A particle in a wavy disc with the harmonics 2, 4 and 6

A hard wall follows (1.5ρ cos t, ρ sin t), with ρ = 1 + 0.2 cos 2t − 0.05 cos 4t − 0.02 cos 6t. Bound the lowest eigenvalue λ of the continuum −∇² inside.

Bounds, including those on the sums u and v, are rounded outwards (lower ones down, upper ones up). Percentages come from the printed bounds.

The area is 1.532175π, so Faber–Krahn gives λ ≥ 3.774. In polar coordinates, these two sums solve −∇²ψ = k²ψ exactly, for k = 2.23 and 2.29:

u = J₀(2.23r) + 1.3 J₂(2.23r) cos 2θ − 0.58 J₄(2.23r) cos 4θ + 1.3 J₆(2.23r) cos 6θ
v = J₀(2.29r) + 1.2 J₂(2.29r) cos 2θ − 0.54 J₄(2.29r) cos 4θ + 1.2 J₆(2.29r) cos 6θ

Along the part of the wall that symmetry doesn't repeat, with each term rounded to three decimals and left out if that gives zero:

t | r, θ | u on the wall | v on the wall
0° | 1.695, 0.0° | −0.402 + 0.537 − 0.144 + 0.049 = 0.040 | −0.402 + 0.470 − 0.142 + 0.051 = −0.023
7.5° | 1.696, 5.0° | −0.402 + 0.529 − 0.135 + 0.042 = 0.034 | −0.402 + 0.463 − 0.134 + 0.044 = −0.029
15° | 1.690, 10.1° | −0.402 + 0.507 − 0.108 + 0.023 = 0.020 | −0.402 + 0.444 − 0.107 + 0.025 = −0.040
22.5° | 1.661, 15.4° | −0.399 + 0.477 − 0.065 − 0.002 = 0.011 | −0.403 + 0.421 − 0.064 − 0.002 = −0.048
30° | 1.594, 21.1° | −0.387 + 0.435 − 0.012 − 0.021 = 0.015 | −0.396 + 0.389 − 0.012 − 0.022 = −0.041
37.5° | 1.483, 27.1° | −0.346 + 0.363 + 0.032 − 0.024 = 0.025 | −0.363 + 0.330 + 0.032 − 0.025 = −0.026
45° | 1.338, 33.7° | −0.255 + 0.243 + 0.053 − 0.013 = 0.028 | −0.281 + 0.225 + 0.054 − 0.014 = −0.016
52.5° | 1.182, 41.0° | −0.114 + 0.084 + 0.049 − 0.003 = 0.016 | −0.146 + 0.079 + 0.050 − 0.003 = −0.020
60° | 1.037, 49.1° | 0.049 − 0.077 + 0.031 + 0.001 = 0.004 | 0.016 − 0.073 + 0.032 + 0.002 = −0.023
67.5° | 0.918, 58.1° | 0.196 − 0.209 + 0.013 + 0.002 = 0.002 | 0.165 − 0.200 + 0.013 + 0.002 = −0.020
75° | 0.835, 68.1° | 0.304 − 0.301 − 0.001 + 0.001 = 0.003 | 0.275 − 0.288 − 0.001 + 0.001 = −0.013
82.5° | 0.786, 78.8° | 0.368 − 0.354 − 0.009 = 0.005 | 0.340 − 0.340 − 0.009 = −0.009
90° | 0.770, 90.0° | 0.388 − 0.372 − 0.011 − 0.001 = 0.004 | 0.361 − 0.357 − 0.012 − 0.001 = −0.009

A fine grid with a bound on the second derivative proves u ≥ 0.0015 and v ≤ −0.0075 on the whole wall. As v(0) = 1, a nodal domain of v lies inside, so λ ≤ 2.29² = 5.2441. If u were negative somewhere inside, that nodal domain would have the level 2.23², and so by Faber–Krahn an area of at least 1.162π. For r ≤ 0.65, |Jₘ(x)| ≤ (x/2)ᵐ/m! gives u ≥ J₀(1.4495) − 0.349 > 0. The remaining area 1.109675π is too small. So u is positive, and by Barta λ ≥ 2.23² = 4.9729. Linear programs for the coefficients, which must leave a margin for the gaps in the grid, give:

highest order | lower | upper | gap/upper | time
0 | 2.01 | none found | – | 0.2 s
2 | 4.72 | 5.53 | 15% | 0.4 s
4 | 4.97 | 5.18 | 4.1% | 0.3 s
8 | 5.056 | 5.080 | 0.47% | 0.5 s
14 | 5.0641 | 5.0727 | 0.17% | 0.8 s
22 | 5.0646 | 5.0723 | 0.15% | 0.7 s
34 | 5.0647 | 5.0722 | 0.15% | 1.4 s

The best lower bound, 5.0647, beats Faber–Krahn by 34%.